Exactly solvable pieces for the spin-1/2 Heisenberg model on the J₁–J₂–J₃ square lattice, J = (1, −1/3, −1/2)

Spins 1/2 sit on the infinite J₁–J₂–J₃ square lattice. Its 2D cell has one site (A), and A(1,0) is A shifted by (1,0) cells. Each cell's six bonds form three symmetry classes:
class 1, J₁ = 1: A–A(1,0), A–A(0,1) (first neighbours, making a connected net)
class 2, J₂ = −1/3: A–A(1,1), A–A(1,−1) (second neighbours, making separate nets)
class 3, J₃ = −1/2: A–A(2,0), A–A(0,2) (third neighbours, making separate nets)
H = Σ J Sᵢ·Sⱼ counts each bond once, with ħ = 1. Bound the ground-state energy per site, e.

Decimal bounds are rounded outwards (lower ones down, upper ones up). Gaps and percentages come from the printed numbers.

Let cₖ be the mean of ⟨S·S⟩ over class k. The classes have 2, 2 and 2 bonds per site, so e = 2c₁ − (2/3)c₂ − c₃. An operator inequality on a small piece, averaged over its symmetry copies, constrains c₁, c₂ and c₃ in any state. Minimizing e under such constraints gives a lower bound. A piece's sites are numbered as listed, and a sum of spins shares its letter with its quantum number.

Single bonds allow −3/4 ≤ c₁, c₂, c₃ ≤ 1/4, so e ≥ −23/12, with the optimum c = (−3/4, 1/4, 1/4).

Stars.
(a) On the four-arm star {A, A(1,0), A(−1,0), A(0,1), A(0,−1)}, K = S₂+S₃+S₄+S₅ and T = S₁+K give S₁·K = (1/2)T(T+1) − (1/2)K(K+1) − 3/8, with minimum −3/2 at (K, T) = (2, 3/2) (next −1 at (1, 1/2), then 0 at (0, 1/2)). Its four bonds of class 1 give 4c₁ ≥ −3/2, which the last optimum's −3 violates.
By c₂ ≤ 1/4, c₃ ≤ 1/4 and (a), e = (2/3)(−c₂) + (−c₃) + (1/2)(4c₁) ≥ −1/6 − 1/4 − 3/4 = −7/6, now at c = (−3/8, 1/4, 1/4).

Simplices.
(b) On the triangle {A, A(1,0), A(0,−1)}, T = S₁+S₂+S₃ gives S₁·S₂ + S₁·S₃ + S₂·S₃ = (1/2)T(T+1) − 9/8, with minimum −3/4 at T = 1/2 (next 3/4 at 3/2). Its bonds 1–2, 1–3 (class 1) and 2–3 (class 2) give 2c₁ + c₂ ≥ −3/4, which the last optimum's −1/2 satisfies.
They gain nothing, as c = (−3/8, 1/4, 1/4) still satisfies all 5 inequalities kept for these pieces. The others aren't listed here.

Complete multipartite pieces.
(c) On the square {A, A(1,1), A(1,0), A(0,1)} (opposite corners first), K = S₁+S₂, L = S₃+S₄ and T = K+L give K·L = (1/2)T(T+1) − (1/2)L(L+1) − (1/2)K(K+1), with minimum −2 at (K, L, T) = (1, 1, 0) (next −1 at (1, 1, 1)). Its four bonds of class 1 give 4c₁ ≥ −2, which the last optimum's −3/2 satisfies.
They gain nothing, as c = (−3/8, 1/4, 1/4) still satisfies all 23 inequalities kept for these pieces. The others aren't listed here.

Pieces with weighted inner bonds gain nothing, as c = (−3/8, 1/4, 1/4) still satisfies all 406 inequalities kept for these pieces, which aren't listed here.

Trial states give upper bounds.
Put A up, reversing with each step along the first or second axis. Then 2 of 2, 0 of 2 and 0 of 2 bonds are antiparallel, so c = (−1/4, 1/4, 1/4) and e ≤ −11/12 < −0.9166.
On each antiparallel bond, with i up and j down, now apply exp(−2iθ SˣᵢSʸⱼ), and write s = sin θ, u = cos θ. These gates commute, and a partner of spin S shortens a site's mean spin by u^(2S). Summing 2S over a site's partners gives m = 4. With g = uᵐ⁻¹, a gated bond's ⟨S·S⟩ is multiplied by gᵢgⱼ + s(gᵢ + gⱼ), and any other's by u^(2S) for each partner that its ends don't share:
  c₁ = −(1/4)u⁶ − (1/2)su³
  c₂ = (1/4)u⁴
  c₃ = (1/4)u⁶
At s = 0.18, c ≈ (−0.31214, 0.23406, 0.22648) and e ≤ −1.0068.

Each row keeps the pieces above it, except in the last column. Gaps run from the exact fractions above to the −1.0068 of the gated state, relative to its magnitude.
pieces added | inequalities kept for these pieces (the strongest for each left side) | e ≥ | gap | e ≥ from these and single bonds
single bonds | 6 | −1.9167 | 90% | −1.9167
stars | 22 | −1.1667 | 16% | −1.1667
simplices | 5 | −1.1667 | 16% | −1.4167
complete multipartite pieces | 23 | −1.1667 | 16% | −1.4167
pieces with weighted inner bonds | 406 | −1.1667 | 16% | −1.1667
The last column also rests on:
  8c₁ + 2c₂ ≥ −5/2, from weights 2 (1–2, 1–3, 1–4, 1–5) and 1 (2–3, 4–5) on the bow tie {A, A(1,0), A(0,−1), A(−1,0), A(0,1)}
  for simplices, e = (5/3)(−c₂) + (−c₃) + (2c₁ + c₂) ≥ −5/12 − 1/4 − 3/4 = −17/12
  for complete multipartite pieces, e = (2/3)(−c₂) + (−c₃) + (1/2)(4c₁) ≥ −1/6 − 1/4 − 1 = −17/12
  for pieces with weighted inner bonds, e = (7/6)(−c₂) + (−c₃) + (1/4)(8c₁ + 2c₂) ≥ −7/24 − 1/4 − 5/8 = −7/6
Of the inequalities kept in all rows together, 452 aren't printed above, as no bound in the table needs them.

So −1.1667 ≤ e ≤ −1.0068. The gated state leaves slack 0.0159 in c₂ ≤ 1/4, 0.0235 in c₃ ≤ 1/4 and 0.2514 in (a). Multiplied by 2/3, 1 and 1/2, that is 7%, 15% and 79% of the gap of 0.1599 (101% in all, owing to rounding). With e ≤ −1.0068, single bonds and the lettered inequalities force −0.375 ≤ c₁ ≤ −0.295; c₂ ≥ 0.010; c₃ ≥ 0.090. Separable pairs have c₁ ≥ −1/4, so there are entangled bonds in class 1.